The transverse-field Ising model on a 16-site fragment of the face-centred cubic lattice, at Γ = 3

With Pauli matrices on 16 sites, H = C − Γ Σ Xᵢ and C = Σ J ZᵢZⱼ over 31 bonds:
J = −1 on 1–2, 1–5, 2–3, 2–5, 2–6, 3–4, 3–5, 3–6, 4–6, 5–6, 5–8, 5–9, 6–8, 6–9, 7–8, 8–9, 8–11, 8–12, 9–10, 9–11, 9–12, 11–12, 11–13, 11–14, 11–15, 12–14, 12–15, 12–16, 13–14, 14–15, 15–16
Bound the lowest energy E₀.

Bounds are rounded outwards (lower ones down, upper ones up), and the values g(b) are rounded down before they are summed. Errors come from the printed bounds.

C is least, −31, in 2 configurations, such as all up. So −31 − 16×3 = −79 ≤ E₀ ≤ −48, the energy with every X = 1. Give each site half of its bonds' energy, of size at most ½Σ|J|. Xᵢ anticommutes with that, so E₀ ≥ −2×√(3² + 0.5²) − 4×√(3² + 1²) − 4×√(3² + 2²) − 6×√(3² + 3²) ≥ −58.610.

No off-diagonal element is positive, so E₀ ≥ min Hψ/ψ over configurations, for any ψ > 0 (Barta). Take ψ = r^(C/2) with r = 0.831. If flipping site i raises C by 2bᵢ, then Hψ/ψ = Σ g(bᵢ) with g(b) = −b/2 − 3×0.831ᵇ, which is at least −3.988 at b = 6, −3.431 at 4, −3.072 at 2, −2.993 at 1, −3 at 0, −3.111 at −1, −3.345 at −2, −4.291 at −4, −6.11 at −6. The worst configuration at 9 of the 24 values of C:
C | configurations | down spins of the worst | Hψ/ψ
−31 | 2 | {} | 6g(6) + 4g(4) + 4g(2) + 2g(1) ≥ −55.926
−29 | 4 | {7} | 5g(6) + 5g(4) + 4g(2) + g(1) + g(−1) ≥ −55.487
−27 | 10 | {1} | 5g(6) + 4g(4) + 4g(2) + 2g(1) + g(−2) ≥ −55.283
−15 | 524 | {4,5} | 2g(6) + 4g(4) + 4g(2) + 2g(1) + 2g(0) + g(−2) + g(−6) ≥ −55.429
−7 | 3416 | {5,11} | 2g(4) + 8g(2) + 2g(1) + 2g(0) + 2g(−6) ≥ −55.644
−3 | 6504 | {5,7,10,11} | 2g(4) + 6g(2) + 4g(0) + 2g(−1) + 2g(−6) ≥ −55.736
1 | 10,114 | {4,5,7,10,11} | g(4) + 5g(2) + 5g(0) + 2g(−1) + g(−2) + 2g(−6) ≥ −55.578
13 | 216 | {5,6,7,10,11,12} | 8g(0) + 2g(−1) + 6g(−4) ≥ −55.968
15 | 8 | {2,4,5,7,9,12,13,15} | 2g(−1) + 14g(−2) ≥ −53.052
The other 15 values of C give at least −55.69, so Barta's bound is E₀ ≥ −55.968.

The eigenvector certifies −52.50523 ≤ E₀ ≤ −52.50522. It has mean X ≈ 0.83, and weight ≈ 0.022 on the 2 minima of C. Optimized Barta and Rayleigh bounds, with sizes counted after symmetry, and errors from that upper end relative to the 4.50522 that it gains below −48:
  log ψ ∝ C (1 parameter): −55.938 (76%) and −52.145 (8.0%)
  a weight per bond (9 parameters, 0.2 s): −55.413 (65%) and −52.176 (7.3%)
  + ZᵢZⱼ at distance 2 (16 parameters, 0.5 s): −54.349 (41%) and −52.421 (1.9%)
  + all ZᵢZⱼ (25 parameters, 0.4 s): −53.626 (25%) and −52.455 (1.1%)
  + any function of each bᵢ (35 parameters, 1 s): −52.916 (9.1%) and −52.494 (0.25%)
Minimizing ⟨H⟩ subject only to ⟨O†O⟩ ≥ 0 needs no enumeration. It gives −53.210 (16%; 80 moments) with O spanned by 1 and single Paulis, −53.210 (16%; 205 moments, 0.1 s) with bond ZZ too and −52.577 (1.6%; 1374 moments, 4 s) with all bond strings.

The two simple lower bounds at other fields, each retuned:
Γ | anticommutation ≥ | r | Barta ≥ | E₀ ≤
0.25 | −31.37 | 0.53 | −31.66 | −31.18
1 | −35.82 | 0.675 | −35.58 | −33.81
10 | −163.66 | 0.9487 | −162.16 | −160.86